Random springs in a harmonic kagome lattice: the zero-point energy

Atoms of mass 1 on an infinite kagome lattice move in two dimensions. A spring along the unit vector d costs ½K(d·(x_i − x_j))², with K = 1 to first neighbours (2 springs per atom). Independently, with probability 1/3, each spring has its stiffness multiplied by 1/9.
Bound the quantum ground-state energy per atom, e, with ħ = 1.

Bounds and ranges, including those in percent, are rounded outwards (lower ends down, upper ends up). Gaps and other percentages come from the printed bounds.

Let ξ = 1 or 1/9 be the factor on a spring's stiffness, so that ξ_k = ⟨ξᵏ⟩ = 19/27, 163/243, 1459/2187, 13123/19683, 118099/177147. With D the force-constant matrix in mass-weighted coordinates, e = ½ tr √D per atom. This is 1.23469 to 1.23720 if every ξ = 1, and 0.41156 to 0.41240 if every ξ = 1/9. It is jointly concave in the ξ's and, as a trace norm, jointly convex in their square roots. By Jensen's inequality, the uniform crystal with ξ = 19/27 gives e ≤ 1.0379, and that with ξ = 49/81 = ⟨√ξ⟩² gives e ≥ 0.9603. The latter is also the energy of two pure domains, up to rounding.

At most μ₀ = 2 modes per atom can have ω > 0. The moments μ_k = tr Dᵏ per atom are sums over closed walks on the springs. Staying on one has the weight K(1/m_i + 1/m_j), and stepping to another at the same atom ±K/m times the cosine of their angle. Using one spring j times brings a factor ξ_j:
μ₁ = 4ξ₁ = 76/27
μ₂ = 8ξ₂ + 6ξ₁² = 2026/243
μ₃ = 16ξ₃ + 36ξ₁ξ₂ + (13/2)ξ₁³ = 1178311/39366
μ₄ = 32ξ₄ + 96ξ₁ξ₃ + (105/2)ξ₂² + 79ξ₁²ξ₂ + (17/2)ξ₁⁴ ≈ 118.3510
μ₅ = 64ξ₅ + 240ξ₁ξ₄ + 285ξ₂ξ₃ + 265ξ₁²ξ₃ + (2245/8)ξ₁ξ₂² + (605/4)ξ₁³ξ₂ + (105/8)ξ₁⁵ ≈ 496.8232

Now 2e sums ω over the modes, and μ_k sums ω²ᵏ. By Hölder's inequality, e ≤ ½√(μ₀μ₁) ≤ 1.1864 and e ≥ ½√(μ₁³/μ₂) ≥ 0.8177. Polynomials that are nonnegative for ω ≥ 0 and have no odd power beyond ω, summed over the modes, do better:
(ω − 0.5)²(ω − 2)²(ω² + 5ω + 7.25) = ω⁶ − 9.5ω⁴ + 35.8125ω² − 31.25ω + 7.25 ≥ 0, so 62.5e ≤ 7.25μ₀ + 35.8125μ₁ − 9.5μ₂ + μ₃, or e ≤ 1.0566.
ω(ω − 1.5)²(ω − 2)²(244ω³ + 1708ω² + 4309ω + 4116) = 244ω⁸ − 3194ω⁶ + 16155.25ω⁴ − 47655ω² + 37044ω ≥ 0, so 74088e ≥ 47655μ₁ − 16155.25μ₂ + 3194μ₃ − 244μ₄, or e ≥ 0.8931.

Such polynomials with n double roots need the moments up to μ_2n, and the best roots are Gauss nodes. The moments are exact, from an expansion in the fluctuations of ξ with the listed number of terms.
n | μ_2n/μ_(2n−1) | terms | e ≥ | e ≤ | gap/upper bound | seconds from n − 1 to n
2 | 3.95 | 908 | 0.902 | 1.041 | 13% | 0.006
3 | 4.37 | 6284 | 0.932 | 1.008 | 7.5% | 0.02
4 | 4.60 | 41484 | 0.948 | 0.996 | 4.8% | 0.1
5 | 4.75 | 263552 | 0.957 | 0.990 | 3.3% | 0.7
6 | 4.85 | 1638898 | 0.9624 | 0.9863 | 2.4% | 6
In all, 0.9624 ≤ e ≤ 0.9863.

The random mixture lies 0.01% to 2.71% above two pure domains. At other probabilities, with n = 5 or the domains for the lower bound:
probability | μ₁ | μ₂ | e ≥ | e ≤ | excess over domains
0.1 | 164/45 | 12.191 | 1.1523 (domains) | 1.1708 | at most 1.6%
0.25 | 28/9 | 782/81 | 1.0289 (domains) | 1.0555 | at most 2.6%
0.5 | 20/9 | 478/81 | 0.823 (domains) | 0.855 | at most 3.9%
0.75 | 4/3 | 74/27 | 0.6173 (domains) | 0.6436 | at most 4.3%
0.9 | 0.8 | 254/225 | 0.4938 (domains) | 0.5113 | at most 3.6%